Anticommutation bounds for Ising bonds with mixed axes in a field on an octahedron

With Pauli matrices X, Y, Z on 6 sites, H is the sum of
−3XᵢXⱼ on i–j = 1–4, 2–3, 2–5, 4–6
−2ZᵢZⱼ on i–j = 1–2, 1–3, 1–5, 2–6, 3–4, 3–6, 4–5, 5–6
−2Zᵢ on every site
Bound its lowest eigenvalue E₀.

Bounds, including those on the stars' eigenvalues, are rounded outwards (lower ones down, upper ones up). Percentages come from the printed bounds.

The 18 terms alone give E₀ ≥ −4×3 − 14×2 = −40. If strings P anticommute in pairs, (Σ cP)² = Σ c². Split H into such groups, and add up their minima:
  −3X₁X₄ − 2Z₁ ≥ −√13
  −3X₂X₃ − 2Z₃ ≥ −√13
  −3X₂X₅ − 2Z₅ ≥ −√13
  −3X₄X₆ − 2Z₆ ≥ −√13
  the 10 terms left, one by one, ≥ −20
So E₀ ≥ −4×√13 − 10×2 ≥ −34.423.

Halving some terms between two groups does better:
  −1.5X₁X₄ − 2Z₁Z₃ ≥ −2.5
  −1.5X₁X₄ − 2Z₃Z₄ ≥ −2.5
  −1.5X₂X₃ − 2Z₃Z₆ ≥ −2.5
  −1.5X₂X₃ − 2Z₃ ≥ −2.5
  −1.5X₂X₅ − 2Z₁Z₂ ≥ −2.5
  −1.5X₂X₅ − 2Z₅ ≥ −2.5
  −1.5X₄X₆ − 2Z₂Z₆ ≥ −2.5
  −1.5X₄X₆ − 2Z₄ ≥ −2.5
  the 6 terms left, one by one, ≥ −12
So E₀ ≥ −8×2.5 − 6×2 ≥ −32.000.

Or split H into stars, each with the field on a site and half of each of its bonds. Their lowest eigenvalues are at least −5.221 for {1,3,5,6} and −5.001 for {2,4}, so E₀ ≥ −30.886.

From above, take a stabilizer state with Z₁ = Z₂ = Z₃ = Z₄ = Z₅ = Z₆ = +1. Then Z₁Z₂ = Z₁·Z₂ = +1, Z₁Z₃ = Z₁·Z₃ = +1, Z₁Z₅ = Z₁·Z₅ = +1, Z₂Z₆ = Z₂·Z₆ = +1, Z₃Z₄ = Z₃·Z₄ = +1, Z₃Z₆ = Z₃·Z₆ = +1, Z₄Z₅ = Z₄·Z₅ = +1 and Z₅Z₆ = Z₅·Z₆ = +1. The other 4 terms average 0, as each anticommutes with one of these (X₁X₄ with Z₁, X₂X₃ with Z₂, X₂X₅ with Z₂, X₄X₆ with Z₄). So E₀ ≤ −14×2 = −28.

Diagonalization certifies −29.30507 ≤ E₀ ≤ −29.30506. Relative to that upper bound, the groups are 9.2% off, the stars 5.4% and the stabilizer state 4.5%. A moment bound minimizes ⟨H⟩ requiring only ⟨O†O⟩ ≥ 0, for O in the span of 1 and:
  the 18 single Paulis (11 moments after symmetry): E₀ ≥ −32.436, 11% off
  the 18 terms, knowing only which anticommute (Lovász): E₀ ≥ −30.464, 4.0% off
  the terms, with their true products (22 moments): E₀ ≥ −29.916, 2.1% off
  + all strings on a site or bond (65 moments, 0.1 s): E₀ ≥ −29.3051, <0.001% off
  + products of touching terms (72 moments, 0.1 s): E₀ ≥ −29.3051, <0.001% off
  + products of any two terms (93 moments, 0.3 s): E₀ ≥ −29.3051, <0.001% off

Uncertified means of each type of term:
term | Lovász | last relaxation | a ground state
XX | 0.394 | 0.221 | 0.221
ZZ | 0.919 | 0.941 | 0.941
Z | 0.919 | 0.967 | 0.967